A local average in the Ising antiferromagnet in a field on the square–octagon lattice

The infinite square–octagon lattice has sites A, B, C and D in each cell (x,y). The bonds are A–B, A–C, A–D(0,−1), B–C(−1,0), B–D, C–D and their translates, where a bare letter means cell 0. Each site has a spin + or −, and δᵢⱼ is 1 for equal spins and 0 otherwise, while uᵢ is 1 for + and 0 for −. The Boltzmann weight has a factor (2/3)^δᵢⱼ for each bond and (3/2)^uᵢ for each site. Up to a shift of the energy's zero, that is H = −ΣJσᵢσⱼ − hΣσᵢ with βJ = −0.203 and βh = 0.203. Bound ⟨uᵢ⟩ on site A, averaged over the lattice's symmetries, in any periodic Gibbs state.

Bounds are rounded outwards (lower ones down, upper ones up), and the gaps between them come from the printed numbers.

Averaging over lattice symmetries keeps a state Gibbs. In a Gibbs state any finite set of free sites has Boltzmann probabilities given its boundary (the Dobrushin–Lanford–Ruelle equations), but the boundary's distribution is unknown. So any quantity's average lies between its least and greatest conditional mean, and terms that average to zero by symmetry may be added to it first. The tables give these conditional means, with one boundary state for each distinct row of means, and in each ⟨X⟩ is the wanted average.

Let site 0 = A be free, with the boundary 1 = B, 2 = C, 3 = D(0,−1). Take X = u₀ and Y = (u₁ + u₂ + u₃)/3. By symmetry ⟨X⟩ = ⟨Y⟩.
boundary | odds +:− | X | Y | X − (19/55)(X − Y) | X − (15/41)(X − Y)
+++ | 4:9 | 4/13 | 1 | 0.547 | 23/41
++− | 1:1 | 1/2 | 2/3 | 0.558 | 23/41
+−− | 9:4 | 9/13 | 1/3 | 0.568 | 23/41
−−− | 81:16 | 81/97 | 0 | 2916/5335 | 0.530
X − (19/55)(X − Y) is least at −−−, so ⟨X⟩ ≥ 2916/5335. X − (15/41)(X − Y) is greatest at +++, ++− and +−−, so ⟨X⟩ ≤ 23/41.

Let sites 0 = A and 1 = B be free, with the boundary 2 = C, 3 = D(0,−1), 4 = C(−1,0), 5 = D. Take X = (u₀ + u₁)/2, Y = (u₂ + u₃ + u₄ + u₅)/4, V = (δ₀₄ + δ₁₃)/2 and W = (δ₂₃ + δ₄₅)/2. By symmetry ⟨X⟩ = ⟨Y⟩ and ⟨V⟩ = ⟨W⟩.
boundary | odds ++:+−:−+:−− | X | Y | V | W | X − (22/97)(X − Y) − (1/82)(V − W) | X − (5/21)(X − Y) − (1/240)(V − W)
++++ | 4:9:9:9 | 13/31 | 1 | 13/31 | 1 | 0.558 | 4861/8680
+++− | 4:4:9:4 | 1/2 | 3/4 | 1/2 | 1/2 | 0.557 | 0.560
++−+ | 4:4:9:4 | 1/2 | 3/4 | 13/21 | 1/2 | 0.5552 | 0.559
++−− | 36:16:81:16 | 169/298 | 1/2 | 107/149 | 1 | 0.5553 | 0.552
+−+− | 9:9:9:4 | 18/31 | 1/2 | 1/2 | 0 | 0.556 | 0.559
+−−+ | 9:9:9:4 | 18/31 | 1/2 | 13/31 | 0 | 0.557 | 0.560
+−−− | 81:36:81:16 | 279/428 | 1/4 | 149/428 | 1/2 | 0.563 | 0.557
−++− | 9:9:9:4 | 18/31 | 1/2 | 18/31 | 0 | 0.5553 | 0.559
−+−− | 81:36:81:16 | 279/428 | 1/4 | 259/428 | 1/2 | 0.559 | 0.556
−−−− | 729:324:324:64 | 0.731 | 0 | 0.269 | 1 | 0.574 | 0.560
X − (22/97)(X − Y) − (1/82)(V − W) is least at ++−+, so ⟨X⟩ ≥ 0.5552. X − (5/21)(X − Y) − (1/240)(V − W) is greatest at ++++, so ⟨X⟩ ≤ 4861/8680.

Using every such identity gives a linear program for the boundary states' probabilities. Each row below adds one set of free sites, which replaces any that it contains. Gaps are relative to |⟨uᵢ⟩ − 1/2|, the distance from random states, which is 0.0577 at the last row's midpoint.
region added | unknowns | ⟨uᵢ⟩ ≥ | ⟨uᵢ⟩ ≤ | gap | time
each single site | 6 | 0.546 | 0.561 | 26% | <0.01 s
D(0,−1), A | 7 | 0.5518 | 0.5610 | 16% | <0.01 s
A, B | 17 | 0.5557 | 0.5597 | 6.9% | 0.01 s
A, B, C | 19 | 0.5562 | 0.5590 | 4.9% | 0.02 s
B(0,−1), D(0,−1), A | 44 | 0.5569 | 0.5583 | 2.4% | 0.04 s
A, B, C, D | 38 | 0.5569 | 0.5583 | 2.4% | 0.03 s
A, B, C, D, A(0,1) | 20 | 0.55736 | 0.55798 | 1.1% | 0.02 s
D(0,−1), A, B, C, D, A(0,1) | 24 | 0.55736 | 0.55797 | 1.1% | 0.02 s
A, B, C, D, A(0,1), B(0,1), C(0,1) | 64 | 0.55764 | 0.55781 | 0.29% | 0.1 s
A, B, C, D, A(0,1), B(0,1), C(0,1), D(0,1) | 48 | 0.55766 | 0.55780 | 0.24% | 0.07 s

In row 9, the range is [0.4694, 0.6338] from one region and its own symmetries alone, [0.5575, 0.5579] with identities between single sites and [0.5576, 0.5579] with those between pairs. With the weight (2/3)^(δᵢⱼ) changed to w^(δᵢⱼ), row 9 gives [0.5177, 0.5265] at w = 1/3, [0.5388, 0.5407] at w = 1/2, [0.5733, 0.5734] at w = 4/5 and [0.5828, 0.5829] at w = 7/8.